Second-order bounds on the valence s population of P in triplet SiP⁺

SiP⁺ has a bond of 2.23 Å, with z pointing from Si to P. Ĥ is the Coulomb Hamiltonian of 8 electrons (20 more are frozen) in 8 orbitals: 7σ² 8σ² 9σ² 3π² of Hartree–Fock (ROHF) in cc-pVTZ, and the 3 virtual combinations closest to the STO-3G space. Its rounded integrals define a finite-basis problem, not the continuum one. Energies are in Eh, with totals counted from E(ROHF) = −629.344 Eh. The spin-averaged Fock levels are 7σ −1.021 (70% on P), 8σ −0.781 (62% on Si), 9σ −0.582 (52% on Si), 3π −0.414 (84% on P), 4π −0.112 (84% on Si) and 10σ 0.095 (56% on Si). Percentages are uncertified weights of orbitals on atoms and, below, of vectors in excitations i → a of the ROHF determinant (only the largest are listed).

ψ is the lowest of 584 ³A₂ states (in C₂v), and A is the valence s population of P, the number of electrons in that atomic orbital. Operators are projected on these states. Atomic orbitals are the valence STO-3G functions, projected on the active orbitals and Löwdin-orthogonalized. Enclose ⟨A⟩ in ψ with a width quadratic in the error of the trial states φ: Ritz vectors in the Hartree–Fock determinant's Krylov spaces. A sharp floor under the second level may be used. Bounds are rounded outwards. Widths are taken from the printed bounds; other table entries, intermediate steps and diagnostics use unrounded values.

As exceptions, shares of the width and ratios quoted in the text come from the printed numbers. The bound s on the sine of φ's angle to ψ is rounded up.

The one-electron matrix of A has the rounded eigenvalues 0 (×7), 1. Filling the unrounded ones from either end with 5 up spins and 3 down spins gives A₋ = 0 ≤ A ≤ A₊ = 2. The second ³A₂ level (83% 3π → 4π), rounded down, is β = 0.139. A verified Cholesky factorization of Ĥ − β plus a rank-one term proves that only ψ lies below it (this step needs the whole matrix, and is not timed below). Let E and a be the means in φ, r = (Ĥ − E)φ, σ = ‖r‖ and f = (A − a)φ. By Temple and Eckart, the sine of φ's angle to ψ is at most s = σ/√(σ² + (β − E)²).

For x ⊥ φ, subtracting [Ĥ, |x⟩⟨φ| − |φ⟩⟨x|] from A leaves ⟨A⟩ unchanged since ψ is an eigenstate (the hypervirial theorem). In φ, the mean becomes a′ = a − 2⟨r, x⟩ and the spread ρ = ‖f − Kx‖, where K is Ĥ − E projected off φ. Splitting ψ along and across φ then puts ⟨A⟩ between a′ ∓ 2sρ + s²(A∓ − a′ ∓ 2σ‖x‖), and solving Kx ≈ f removes the term linear in s.

Krylov 8 has E = −0.0509 and σ = 0.005112, so s = 0.005112/√(0.005112² + 0.1899²) ≈ 0.0270. It has a = 1.89889, ‖f‖ = 0.3144 and ⟨r, f⟩ = 0.000244. On f, K has mean 0.83392 and root mean square 0.87497, so the best multiple is x = (0.83392/0.87497²) f = 1.09 f, with ρ = 0.3144×√(1 − (0.83392/0.87497)²) ≈ 0.0952. With x minimizing ρ among m vectors f, Kf, …:
m | ms | ρ | ‖x‖ | a′ | 2sρ | lower | upper
0 | – | 0.314 | 0 | 1.89889 | 0.0169 | 1.880 | 1.916
1 | 2 | 0.0952 | 0.342 | 1.89836 | 0.00512 | 1.891 | 1.904
2 | 6 | 0.0371 | 0.405 | 1.89818 | 0.00199 | 1.8948 | 1.9003
4 | 11 | 0.0115 | 0.425 | 1.89811 | 0.000618 | 1.8961 | 1.8989
8 | 16 | 0.00249 | 0.430 | 1.89805 | 0.000134 | 1.8965 | 1.8983
16 | 23 | 2.43×10⁻⁵ | 0.431 | 1.89803 | 1.31×10⁻⁶ | 1.8966 | 1.8982

At m = 16 the bounds are 1.89803 − 1.31×10⁻⁶ − 0.000724×(1.898 + 0.0044) and 1.89803 + 1.31×10⁻⁶ + 0.000724×(0.102 + 0.0044). The two terms in ρ are then 0.16% of the width, against 94% at m = 0. The last x is 47% 7σ → 10σ, 31% 8σ → 10σ and 7.7% 9σ → 10σ, and its largest contributions to a′ − a are −0.00059 (8σ → 10σ), −9.9×10⁻⁵ (3π → 4π) and −9.8×10⁻⁵ (9σ → 10σ).

Diagonalization gives 1.898020, from which these errors are counted. Each row uses the first m within 15% of its best width (before clipping to A's range), and the last column divides its width by 0.00610, the distance from ROHF's 1.90412 to the uncertified true 1.89802 (A₋ or A₊ marks a bound no better than that):
φ | dimension | σ | s | error of a | of the last a′ | width at m = 0 | m used | lower | upper | relative width
ROHF | 1 | 0.212 | 0.836 | 0.0061 | 0.0099 | 2.0 | 2 | 0.3 | A₊ | 280
Krylov 2 | 2 | 0.0856 | 0.424 | −0.0026 | 0.0017 | 0.72 | 4 | 1.53 | 1.95 | 69
Krylov 4 | 4 | 0.0238 | 0.125 | −0.00094 | 7.6×10⁻⁵ | 0.20 | 8 | 1.867 | 1.901 | 5.6
Krylov 6 | 6 | 0.0127 | 0.0669 | 0.0011 | 1.9×10⁻⁵ | 0.094 | 8 | 1.8892 | 1.8990 | 1.6
Krylov 8 | 8 | 0.00511 | 0.0270 | 0.00087 | 8.5×10⁻⁶ | 0.036 | 16 | 1.8966 | 1.8982 | 0.26
Krylov 12 | 12 | 0.000706 | 0.00372 | −8.3×10⁻⁵ | 1.2×10⁻⁷ | 0.0048 | 16 | 1.897994 | 1.898023 | 0.0048

From Krylov 2 to Krylov 12, s falls 110-fold, the plain width 150-fold and the corrected one 14000-fold. The ROHF value, 1.9041198, is first excluded by Krylov 4, and Krylov 12 proves that correlation in this space lowers ⟨A⟩ by 0.006096 to 0.006126. Of the uncertified shift, −0.0061, changes of occupation (chiefly 7σ −0.016, 8σ −0.043, 9σ −0.040, 4π +0.080 and 10σ +0.036) supply −0.0216. The other 0.0155 is off-diagonal, A_pq times the density matrix, with its largest terms from 7σ–8σ (2×0.414×0.0110 ≈ 0.0091), 8σ–10σ (2×0.112×0.0231 ≈ 0.0052) and 8σ–9σ (2×0.0931×0.0170 ≈ 0.0032).

Changing Si–P from 2.23 Å, with new orbitals, Krylov 12 gives:
Si–P | ROHF | range | s | m | ρ | a′ | lower | upper
1.90 Å | 1.8207 | [0, 2] | 0.0020 | 16 | 2.5×10⁻⁵ | 1.8153260 | 1.8153188 | 1.8153269
2.60 Å | 1.9586 | [0, 2] | 0.014 | 16 | 0.00010 | 1.95298 | 1.95261 | 1.95299
3.00 Å | 1.9853 | [0, 2] | 0.021 | 16 | 0.00014 | 1.98175 | 1.98087 | 1.98177
3.60 Å | 1.9965 | [0, 2] | 0.036 | 8 | 0.0019 | 1.9920 | 1.9892 | 1.9922

So ⟨A⟩ rises at each step from 1.90 Å to 3.60 Å.